Cutting a seven-site cluster with 12 bonds into fragments: lower bounds in the Hubbard model

The seven sites have one orbital each, and the 12 bonds are 1–2–…–7, 1–4, 1–7, 2–5, 2–7, 3–5 and 4–7. The Hamiltonian is H = −t Σ hᵢⱼ + U Σ nᵢ↑nᵢ↓, where hᵢⱼ = Σσ (c†ᵢσ cⱼσ + h.c.) hops along a bond. Here t = −1 and U = 4, so energies are in units of |t|.

We bound E₀, the lowest energy of this finite lattice model with six electrons, using interacting pieces of at most six sites.

Bounds are rounded outwards (lower ones down, upper ones up), unless marked “about”. Gaps and percentages come from the printed numbers.

From above, the best determinant found, which breaks spin symmetry with |n↑ − n↓| up to 0.72, gives −5.372 and a Lanczos vector of spin 0 over 1225 determinants gives E₀ ≤ −6.231, with a hopping energy of −8.77. For a lower bound, put xᵢ = nᵢ − 1 and qᵢ = xᵢ²/2. Since Σxᵢ = −1, the on-site terms equal 4Σqᵢ − 2, and any multiple μ(Σxᵢ + 1) can be subtracted. If H is cut into pieces, E₀ is at least the sum of their lowest eigenvalues, each taken over all electron numbers N and spins S (Anderson's bound).

Start with the stars (a site and its neighbours). A piece that lies inside a larger one is dropped. Each term is shared equally among those of the five pieces that contain it. Here μ = −1.2, which leaves a constant of −0.8. Like pieces share a row.

piece | how many | N, S | energy ≥
0.5(h₁₂ + h₂₃ + h₂₅ + h₂₇) + (1/3)(h₁₇ + h₃₅) + (4/3)(q₁ + q₂ + q₃) + q₅ + q₇ + 0.4(x₁ + x₂ + x₃) + 0.3(x₅ + x₇) | 2 | 4, 0 | −1.605
0.5(h₁₂ + h₁₄ + h₂₇ + h₄₇ + h₆₇) + (1/3)h₁₇ + (4/3)(q₁ + q₂ + q₄ + q₆) + q₇ + 0.4(x₁ + x₂ + x₄ + x₆) + 0.3x₇ | 2 | 4, 0 | −1.849
0.5(h₅₆ + h₆₇) + q₅ + q₇ + (4/3)q₆ + 0.3(x₅ + x₇) + 0.4x₆ | 1 | 2, 0 | −0.890

So E₀ ≥ −0.8 − 2×1.605 − 2×1.849 − 0.890 = −8.598. The pieces' ground states disagree: ⟨h₂₅⟩ is −0.97 in {1, 2, 3, 5, 7} but −0.69 in {2, 3, 4, 5, 6} (the symmetry-averaged trial state has −0.45), and ⟨q₅⟩ is 0.151 in {1, 2, 3, 5, 7} but 0.237 in {5, 6, 7} (the trial state has 0.153). Moving a little of a term to the piece where it contributes the higher energy raises the sum.

The next table tunes the shares, then adds a free-electron piece that spans the whole graph (its minimum is −Σ|one-electron levels|), and then lets overlapping pieces trade terms Sᵢ·Sⱼ, xᵢxⱼ and longer hops that cancel in the sum. Each entry has its own tuned μ.

pieces | how many | sites in each | equal | tuned | free piece | trades | gap/hopping energy | seconds
bonds | 12 | 2 | −16.936 | −16.706 | −9.200 | −9.200 | 34% | 0.6
stars | 5 | 3–5 | −8.501 | −7.709 | −7.439 | −7.258 | 12% | 2.0
connected triples | 23 | 3 | −12.116 | −9.456 | −7.925 | −7.912 | 19% | 1.6
triangles and squares | 10 | 3–4 | −9.243 | −8.169 | −7.739 | −7.535 | 15% | 1.2
connected sets of four | 28 | 4 | −9.973 | −7.543 | −7.411 | −7.158 | 11% | 3.6
fused triangles and squares (joined in pairs where they share two or more sites) | 3 | 6 | −6.762 | −6.363 | −6.363 | −6.315 | 0.96% | 8.8

For the fused triangles and squares, the three steps remove 75%, 0% and 9% of the equal shares' gap. Without the free piece, the tuned bonds do worse than simply dropping U, which gives about −10.24.

Here is a whole certificate on the fused triangles and squares, with the shares from the column “tuned” rounded. Here μ = −1, which leaves a constant of −1. Copies are images under the symmetries of H. A piece's slack is its mean in the symmetry-averaged trial state less its bound.

piece | copies | N, S | energy ≥ | slack
0.87(h₁₂ + h₁₄ + h₂₃ + h₃₄) + 0.63(h₁₇ + h₃₅) + 0.56(h₂₅ + h₂₇ + h₄₅ + h₄₇) + 3.09(q₁ + q₃) + 3.3(q₂ + q₄) + 1.44(q₅ + q₇) + 0.75(x₁ + x₃) + 0.8(x₂ + x₄) + 0.5(x₅ + x₇) | 1 | 5, 1/2 | −2.868 | 0.053
0.13(h₁₂ + h₁₄) + 0.37h₁₇ + 0.15(h₂₅ + h₄₅) + 0.29(h₂₇ + h₄₇) + 0.43h₅₆ + 0.57h₆₇ + 0.91q₁ + 0.35(q₂ + q₄) + 0.58q₅ + 2q₆ + 1.98q₇ + 0.25x₁ + 0.1(x₂ + x₄) + 0.11x₅ + 0.5x₆ + 0.39x₇ | 2 | 5, 1/2 | −1.248 | 0.040

So E₀ ≥ −1 − 2.868 − 2×1.248 = −6.364. The slacks of all copies add up to 0.133, which is this certificate's gap, and 60% of that lies in the piece on {1, 2, 4, 5, 6, 7} and its image. The best entry in the table of all the cuts gives −6.315 ≤ E₀ ≤ −6.231.